Saturation field of competing exchange on the stacked kagome lattice, J = (0.8, −1)

Spins 1/2 sit on the infinite stacked kagome lattice (identical layers directly above each other). Its 3D cell has three sites (A1 to A3), and A2(0,1,0) is A2 shifted by (0,1,0) cells. Each cell's nine bonds form two symmetry classes:
class 1, J₁ = 0.8: A1–A2, A1–A2(0,1,0), A1–A3, A1–A3(−1,1,0), A2–A3, A2–A3(−1,0,0) (in a layer, making sheets)
class 2, J₂ = −1: A1–A1(0,0,1), A2–A2(0,0,1), A3–A3(0,0,1) (between layers, making chains)
H = Σ J Sᵢ·Sⱼ − h Σ Sᶻᵢ counts each bond once, with ħ = 1. Bound h*, the least h at which the fully polarized state is a ground state.

Bounds are rounded outwards (lower ones down, upper ones up), and a tiny safety margin can shift even round values. Gaps come from the printed bounds.

Let p₁, p₂ average the singlet projector Π = 1/4 − S·S by class, and n average ν = 1/2 − Sᶻ. A cell's energy exceeds the polarized state's by −4.8 p₁ + 3p₂ + 3hn. Since 0 ≤ Πᵢⱼ ≤ νᵢ + νⱼ, and the antiferromagnetic couplings sum to 3.2 at A1, h* ≤ 3.2.

Give a magnon, or one flipped spin, the amplitudes u = −1, 0, 1 on A1, A2, A3 in every cell. A bond's Π is then (Δu)²/2, and by class Σ(Δu)² is 4 × 1² + 2 × 2² = 12 and 0. So h* ≥ (0.8 × 12)/(2 × 2) = 12/5 = 2.4.

A search for compact bound states of two, three or four magnons found none that beats one magnon.

Spread the coefficients of −4.8 p₁ + 3p₂ + 3hn over a cluster to make an operator W, perhaps with added terms whose weights cancel over equivalent places. If W ≥ 0, then summing its symmetry copies shows that no state lies below the polarized one, so h* ≤ h. Here is one of 5 clusters tried with tuned weights, the best trade-off of bound and simplicity in its size range:
I, a class-2 bond with two of its ten neighbours: A1, A1(0,0,1), A2, A3
The table has the best h at which a search by Newton's method certified each, to 0.001, with the number of free weights in brackets.
cluster | sites | equal weights | tuned weights | added pair terms | added three-site terms | gap relative to 2.400 | seconds
I | 4 | 3.201 | 2.401 (3) | 2.401 (5) | 2.401 (6) | 0.042% | 0.1

At h = 2.41, number the sites of I from 1 to 4 and share out these weights evenly:
Π, class 1, total −4.8: −3.2 over 1–3, 1–4; −1.6 over 3–4
Π, class 2, total 3: 3 over 1–2
ν, total 7.23: 2.4 over 1; 0 over 2; 4.83 over 3, 4
With 1 to 4 flipped spins, W's lowest levels are 0.0030, 0.26, 2.4, 7.2. Interval Cholesky factorization proves W ≥ 0.0029 outside the polarized state, where it vanishes, so h* ≤ 2.41. The table's 2.401 comes from a separate certificate at that h, with the weights tuned to seven decimals.

The best upper bound is the table's entry for I with tuned weights, whose certificate isn't printed. So 2.400 ≤ h* ≤ 2.401. The two sides are only 0.001 apart.